Moment hierarchy for the spin-1/2 XXZ model in a field on a bond-depleted square lattice, J = (1, −0.5, 1, 0.6), Δ = 0.5, h = 1.2

Spins 1/2 with Pauli matrices X, Y, Z sit on an infinite square lattice with 2/9 of its bonds removed. Its 2D cell has nine sites (A, B1 to B4, C1 to C4), and C4(0,1) is C4 shifted by (0,1) cells. Each cell's 14 bonds form four symmetry classes:
class 1, J₁ = 1: B1–B2, B1–B4, B2–B3, B3–B4 (making squares)
class 2, J₂ = −0.5: C1–C4, C2–C3 (making dimers)
class 3, J₃ = 1: B1–C4(0,1), B2–C3, B3–C1, B4–C2(−1,0) (making dimers)
class 4, J₄ = 0.6: A–C1, A–C2, A–C3(0,−1), A–C4(1,0) (making four-arm stars)
H = Σ J (XᵢXⱼ + YᵢYⱼ + Δ ZᵢZⱼ) − h Σ Zᵢ counts each bond once, with Δ = 0.5 and h = 1.2. Bound the ground-state energy per site, e.

Bounds and proved ranges are rounded outwards (lower ends down, upper ends up), and the levels in the term-by-term sum down. Gaps and percentages come from the printed numbers.

Let t₁, t₂, t₃, t₄ be the means of ⟨XX + YY⟩ over each class, z₁, z₂, z₃, z₄ those of ⟨ZZ⟩ over each class and m(A), m(B), m(C) those of ⟨Z⟩ over each letter's sites. Then e = (4/9)t₁ − (1/9)t₂ + (4/9)t₃ + (4/15)t₄ + (2/9)z₁ − (1/18)z₂ + (2/9)z₃ + (2/15)z₄ − (2/15)m(A) − (8/15)m(B) − (8/15)m(C). Averaged over spin rotations about z, a bond has ⟨XX⟩ = ⟨YY⟩ = t/2. Let each bond take the field 0.5 |J| from an A site, 0.4 |J| from a B site and (4/7)|J| from a C site. One bond splits into blocks with ZZ = −1 and 1, with levels −2.5, 1.5, −0.3, 1.3 in class 1; −0.75, 1.25, −23/28, 9/28 in class 2; −0.5 ± √(2² + (6/35)²), −33/70, 103/70 in class 3; −0.3 ± √(1.2² + (3/70)²), −12/35, 33/35 in class 4. Term by term, e ≥ −(4/9) × 2.5 − (2/9) × 23/28 − (4/9) × 2.5074 − (4/9) × 1.5008 > −3.0751.

Any state bounds e from above. These repeat a unit along the given cell vectors, perhaps with commuting or disjoint gates on top, so that interval arithmetic can evaluate them on the infinite lattice.
optimized unit | repeated by | e ≤
18 unentangled spins | (1,1) (1,−1) | −1.3484
nine spins with 14 commuting gates exp(−iθSᶻSᶻ), one a bond, in local axes | (1,0) (0,1) | −1.5483
two 9-site clusters | (1,1) (1,−1) | −1.6215
two 9-site clusters joined by two 4-site and one 2-site gate | (1,1) (1,−1) | −1.6675

The matrix ⟨P†Q⟩ over any list of operators is positive semidefinite in every state. A ground state averaged over symmetries keeps its energy, so entries can be equated under translations and 4 point operations, and many vanish or coincide by spin symmetries and time reversal. Optimizing over the remaining entries, or moments, is a semidefinite program, whose dual certificate is verified in interval arithmetic. Lists are centred on A, B1 and C1, with 1 included, and reach is the sum of an operator's sites' distances from the centre, in bonds. For example, with A, C1, C2, C3(0,−1) as sites 0 to 3, the matrix's real part includes
P \ Q | X₀ | X₁ | X₂ | iZ₀Y₂ | iZ₀Y₃
X₀ | 1 | (1/2)t₄ | (1/2)t₄ | (1/2)t₄ | (1/2)t₄
X₁ | (1/2)t₄ | 1 | ⟨X₁X₂⟩ | 0 | 0
X₂ | (1/2)t₄ | ⟨X₁X₂⟩ | 1 | −z₄ | 0
iZ₀Y₂ | (1/2)t₄ | 0 | −z₄ | 1 | ⟨Y₂Y₃⟩
iZ₀Y₃ | (1/2)t₄ | 0 | 0 | ⟨Y₂Y₃⟩ | 1

rung | operators added (how many at each centre) | moments | e ≥ | relative gap to −1.6675 | seconds
1 | X, Y, Z to reach 1 (15+12+12); H's own bond strings to reach 1 (12+9+9) | 50 | −2.0497 | 23% | <0.1
2 | X, Y, Z to reach 2 (39+27+33) | 166 | −1.9856 | 19% | <0.1
3 | other Pauli strings on bonds to reach 1 (24+18+18) | 232 | −1.8429 | 11% | <0.1
4 | products of spins two steps apart to reach 2 (126+72+90) | 818 | −1.7953 | 7.7% | 0.6
5 | three-spin products to reach 2 (162+81+81) | 829 | −1.7782 | 6.6% | 0.8
6 | X, Y, Z to reach 3 (75+51+66); H's own bond strings to reach 3 (36+27+30); other Pauli strings on bonds to reach 3 (72+54+60) | 3566 | −1.7492 | 4.9% | 10
Three-spin products live on connected triples.

Starting from rung 5's −1.7782, each group of operators is either dropped or extended by one shell, and the extensions' gains were used to choose rung 6:
operators | e ≥ if dropped | next reach (how many) | moments | e ≥ if extended
X, Y, Z | −1.7811 | 3 (75+51+66) | 2280 | −1.7666
H's own bond strings | −1.7782 | 3 (36+27+30) | 1637 | −1.7707
other Pauli strings on bonds | −1.7793 | 3 (72+54+60) | 1900 | −1.7627
products of spins two steps apart | −1.7945 | not run | – | –
three-spin products | −1.7953 | not run | – | –
Dropping three-spin products costs most, 0.0171 or 15% of that rung's gap. Of the extensions that were run, that of other Pauli strings on bonds gains most, 0.0155 or 14% of that rung's gap. Adding other Pauli strings on bonds gained 0.1427 at first, but only 0.0011 of that is lost by dropping them now.

Rung 6 raises the −3.0751 found by hand to −1.7492, with a separate certificate that isn't printed. So −1.7492 ≤ e ≤ −1.6675, which is 0.3191 to 0.4008 below the unentangled state's −1.3484. Diagonalizing 9 sites with periods (1,0) (0,1) gives an uncertified −1.6875. Minimizing and maximizing a mean under rung 5 and e ≤ −1.6675 bounds it too.
symmetry-averaged mean | rung 6, uncertified | best trial state | proved range
t₁ | −1.129 | −1.215 | −1.380 to −0.586
t₂ | 0.304 | −0.159 | −0.823 to 1.374
t₃ | −0.997 | −0.754 | not run
t₄ | −0.894 | −0.850 | not run
z₁ | −0.356 | −0.389 | not run
z₂ | 0.268 | 0.489 | not run
z₃ | −0.237 | −0.076 | not run
z₄ | −0.279 | −0.351 | not run
m(A) | 0.032 | −0.212 | not run
m(B) | 0.129 | 0.121 | not run
m(C) | 0.516 | 0.694 | −0.115 to 0.872
XX on A–B3 (2 steps) | 0.253 | not run | −0.136 to 0.562
XX on A–C3 (2 steps) | −0.005 | not run | −0.484 to 0.510
XX on A–B2 (3 steps) | −0.153 | not run | −0.693 to 0.477
XX on A–B4 (3 steps) | −0.220 | not run | not run
XX on A–B1 (4 steps) | 0.194 | not run | not run

At other values of h, rung 5 and a state with commuting gates, its repeating unit and angles chosen afresh for each row, give these bounds, beside some of the rung's uncertified means:
h | e ≥ | e ≤ | relative gap | m(A) | m(B) | m(C) | XX on A–B3
0.45 | −1.6505 | −1.3874 | 19% | 0.05 | 0.02 | 0.13 | 0.28
0.7 | −1.6765 | −1.4243 | 18% | 0.06 | 0.05 | 0.25 | 0.29
0.95 | −1.7187 | −1.4777 | 16% | 0.05 | 0.08 | 0.37 | 0.29
1.45 | −1.8521 | −1.6369 | 13% | 0.05 | 0.15 | 0.56 | 0.31
1.7 | −1.9387 | −1.7458 | 11% | 0.11 | 0.19 | 0.63 | 0.32
2.2 | −2.1551 | −2.0234 | 6.5% | 0.50 | 0.27 | 0.74 | 0.32